Quantum bond vibrations in a C₂₀H₁₆ skeleton with two five-membered rings and one eight-membered ring

In a Su–Schrieffer–Heeger model without Coulomb terms, 20 π electrons in all, each of spin ½, move on 20 carbon atoms, bonded along 1–2–3–4–5–6–7–8–9–10–11–12–13–14–15–5, 3–16–17–18–19–20–16, 8–12. The one-electron matrix h has −t on each of the 22 bonds, and each t is the coordinate of its own untruncated oscillator, with the potential (t − 1)²/κ and the quantum ω. In units of an unstrained bond's hopping, κ = 0.8 and ω = 0.2. Enclose the ground energy E, counted from the free oscillators' zero-point energy.

Bounds are rounded outwards (lower ones down, upper ones up), and both terms of a bond's energy are rounded so as to lower it. The tables' gaps come from the printed numbers.

At t = 1, det(x + h) = (x² + x − 1)(x¹⁸ − x¹⁷ − 20x¹⁶ + 19x¹⁵ + 163x¹⁴ − 148x¹³ − 697x¹² + 611x¹¹ + 1675x¹⁰ − 1438x⁹ − 2238x⁸ + 1918x⁷ + 1519x⁶ − 1337x⁵ − 407x⁴ + 390x³ + 19x² − 27x − 1). The occupied Hückel levels are −2.341, −2.249, −1.923, −1.571, −1.480, −1.067, −0.808, −0.662, −0.618, −0.414, which before rounding give −26.265. A Lewis structure that doubles 1–2, 3–16, 4–5, 6–7, 8–9, 10–11, 12–13, 14–15, 17–18, 19–20, at t = 1.8, gives E ≤ −10·2.8 = −28.

At any geometry the electrons' energy is at least −tr|X|, with X = h − μ, and tr|X| ≤ tr(A + XA⁻¹X)/2 for every matrix A > 0. That is quadratic in the t's, so H lies above a set of softened harmonic oscillators. For μ = 0 and a diagonal A, each atom adds −A/2. A bond gains −ct², with c the mean of 1/A on its two atoms, and its ground energy is −c/(1 − κc) + (ω/2)(√(1 − κc) − 1).
A = 2.3, as in McClelland's bound, gives E ≥ −20·1.15 − 22(0.6667 + 0.0193) = −38.092. Better, take A = 1.7 on the one atom with one bond, 2.2 on the 14 atoms with two bonds and 2.6 on the five atoms with three bonds:
one bond of type 1–2: c = 195/374, 1 − κc = 109/187, energy −0.8945 − 0.0237
eight bonds of type 2–2: c = 5/11, 1 − κc = 7/11, energy −0.7143 − 0.0203
eleven bonds of type 2–3: c = 60/143, 1 − κc = 95/143, energy −0.6316 − 0.0185
two bonds of type 3–3: c = 5/13, 1 − κc = 9/13, energy −0.5556 − 0.0168
So E ≥ −(1·1.7 + 14·2.2 + 5·2.6)/2 − 1·0.9182 − 8·0.7346 − 11·0.6501 − 2·0.5724 = −37.8409.

From above, relaxing the bonds to t = 1 + κp, with p the bond order, moves the levels to −3.40, −3.27, −2.82, −2.36, −2.25, −1.61, −1.29, −1.03, −1.03, −0.65, at an elastic cost of 6.618. From the unrounded levels, that determinant gives E ≤ −32.802, and mixing in states with one phonon and one electron–hole pair gives E ≤ −32.962 (30 ms). The unrounded levels' HOMO–LUMO gap goes from 0.451 to 0.808. The tables give upper minus lower bound relative to the upper bound's gain over Hückel, here 6.697. The choice A = |X|, with μ at the Fermi level, makes the inequality exact at one geometry. At the relaxed one its diagonal is 1.61, 2.08, 2.19, 1.85, 2.23, 1.90, 1.92, 2.19, 1.87, 1.96, 1.88, 2.21, 1.86, 1.97, 1.88, 2.18, 1.89, 1.93, 1.93, 1.89. The first two rows are worked above, and each later bound is a separate certificate with a full matrix A.
A | E ≥ | gap
a number | −38.092 | 77%
by number of bonds | −37.8409 | 73%
|X| with every t ≈ 1.48 | no bound: the oscillators are unstable | undefined
|X| at the relaxed geometry | −33.734 | 12%
optimized (30 ms) | −33.632 | 10%

At the relaxed geometry the comparison potential touches the true one and is convex, so for classical nuclei that geometry is the global minimum (to 10⁻⁶ in energy). The optimized A leaves frequencies of 0.46 to 0.83 times ω. Against the determinant it loses 0.830, 7.9% of that in the potential's minimum and 92.1% in zero-point energy, while the phonon admixture gains 0.160. Uncertified:
bonds | Hückel p | relaxed t | mean t in the lower bound
1–2 | 0.88 | 1.74 | 1.72
2–3 | 0.45 | 1.30 | 1.30
3–4 | 0.63 | 1.49 | 1.50
3–16 | 0.48 | 1.42 | 1.39
4–5 | 0.58 | 1.50 | 1.46
5–6 | 0.53 | 1.39 | 1.38
5–15 | 0.47 | 1.35 | 1.38
6–7 | 0.69 | 1.61 | 1.58
7–8 | 0.55 | 1.39 | 1.39
8–9 | 0.64 | 1.57 | 1.51
8–12 | 0.37 | 1.25 | 1.28
9–10 | 0.61 | 1.43 | 1.46
10–11 | 0.68 | 1.60 | 1.55
11–12 | 0.57 | 1.40 | 1.42
12–13 | 0.63 | 1.57 | 1.50
13–14 | 0.57 | 1.40 | 1.45
14–15 | 0.72 | 1.62 | 1.56
16–17, 16–20 | 0.55 | 1.41 | 1.41
17–18, 19–20 | 0.70 | 1.60 | 1.57
18–19 | 0.59 | 1.43 | 1.43

one change | range of relaxed t | E ≥, relaxed A | E ≥, optimized A | E ≤ | gap
ω = 0.03 | as above | −32.943 | −32.939 | −32.829 | 1.7%
ω = 0.3 | as above | −34.199 | −34.003 | −33.028 | 14%
ω = 0.5 | as above | −35.129 | −34.695 | −33.144 | 23%
ω = 1 | as above | −37.456 | −36.247 | −33.371 | 40%
κ = 0.1 | 1.04 to 1.09 | −27.212 | −27.209 | −27.104 | 13%
κ = 0.2 | 1.07 to 1.18 | −28.152 | −28.142 | −27.941 | 12%
κ = 0.3 | 1.10 to 1.27 | −29.087 | −29.068 | −28.778 | 12%
κ = 1.2 | 1.38 to 2.12 | unstable | −37.263 | −36.352 | 9.0%
κ = 1.5 | 1.45 to 2.42 | unstable | −40.001 | −38.962 | 8.2%